Saturation field of competing exchange on the square-kagome lattice with centred squares, J = (−1, 1, 1)

Spins 1/2 sit on the infinite square-kagome lattice with centred squares. Its 2D cell has seven sites (A1 to A4, B1, B2, C), and B1(0,−1) is B1 shifted by (0,−1) cells. Each cell's 16 bonds form three symmetry classes:
class 1, J₁ = −1: A1–B1, A1–B2, A2–B1(0,−1), A2–B2(1,0), A3–B1(0,−1), A3–B2, A4–B1, A4–B2(1,0) (making a connected net)
class 2, J₂ = 1: A1–A3, A1–A4, A2–A3, A2–A4 (making squares)
class 3, J₃ = 1: A1–C, A2–C, A3–C, A4–C (spokes, making four-arm stars)
H = Σ J Sᵢ·Sⱼ − h Σ Sᶻᵢ counts each bond once, with ħ = 1. Bound h*, the least h at which the fully polarized state is a ground state.

Bounds are rounded outwards (lower ones down, upper ones up). Gaps come from the printed bounds.

Let p₁, p₂, p₃ average the singlet projector Π = 1/4 − S·S by class, and n average ν = 1/2 − Sᶻ. A cell's energy exceeds the polarized state's by 8p₁ − 4p₂ − 4p₃ + 7hn. Since 0 ≤ Πᵢⱼ ≤ νᵢ + νⱼ, and the antiferromagnetic couplings sum to 3 at A1, 0 at B1 and 4 at C, h* ≤ 4.

Give a magnon, or one flipped spin, the amplitudes u = −2, −2, −2, −2, −1, −1, 10 on A1, A2, A3, A4, B1, B2, C in every cell. A bond's Π is then (Δu)²/2, and by class Σ(Δu)² is 8 × 1² = 8, 0 and 4 × 12² = 576. So h* ≥ (−8 + 576)/(2 × 118) = 142/59 > 2.406.

This optimized state lies below the polarized one for h under its entry, by interval arithmetic.
state | h* ≥
one magnon, with Bloch phases (0°, 0°) per cell | 2.407
A search for compact bound states of two, three or four magnons found none that beats one magnon.

Spread the coefficients of 8p₁ − 4p₂ − 4p₃ + 7hn over a cluster to make an operator W, perhaps with added terms whose weights cancel over equivalent places. If W ≥ 0, then summing its symmetry copies shows that no state lies below the polarized one, so h* ≤ h. Here is one of 12 clusters tried with tuned weights, the best trade-off of bound and simplicity in its size range:
I, a triangle with two of its five neighbours: A1, A4, C, B2, B2(1,0)
The table has the best h at which a search by Newton's method certified each, to 0.001, with the number of free weights in brackets.
cluster | sites | equal weights | tuned weights | added pair terms | added three-site terms | gap relative to 2.407 | seconds
I | 5 | 2.408 | none free | none free | none free | 0.042% | <0.1

At h = 2.41, number the sites of I from 1 to 5 and share out these weights evenly:
Π, class 1, total 8: 8 over 1–4, 2–5
Π, class 2, total −4: −4 over 1–2
Π, class 3, total −4: −4 over 1–3, 2–3
ν, A sites, total 9.64: 9.64 over 1, 2
ν, B sites, total 4.82: 4.82 over 4, 5
ν, C sites, total 2.41: 2.41 over 3
With 1 to 5 flipped spins, W's lowest levels are 0.0027, 2.3, 5.1, 8.5, 17. Interval Cholesky factorization proves W ≥ 0.0026 outside the polarized state, where it vanishes, so h* ≤ 2.41. The table's 2.408 comes from a separate certificate at that h, with equal weights.

The best upper bound is the table's entry for I with equal weights, whose certificate isn't printed. So 2.407 ≤ h* ≤ 2.408. The two sides are only 0.001 apart.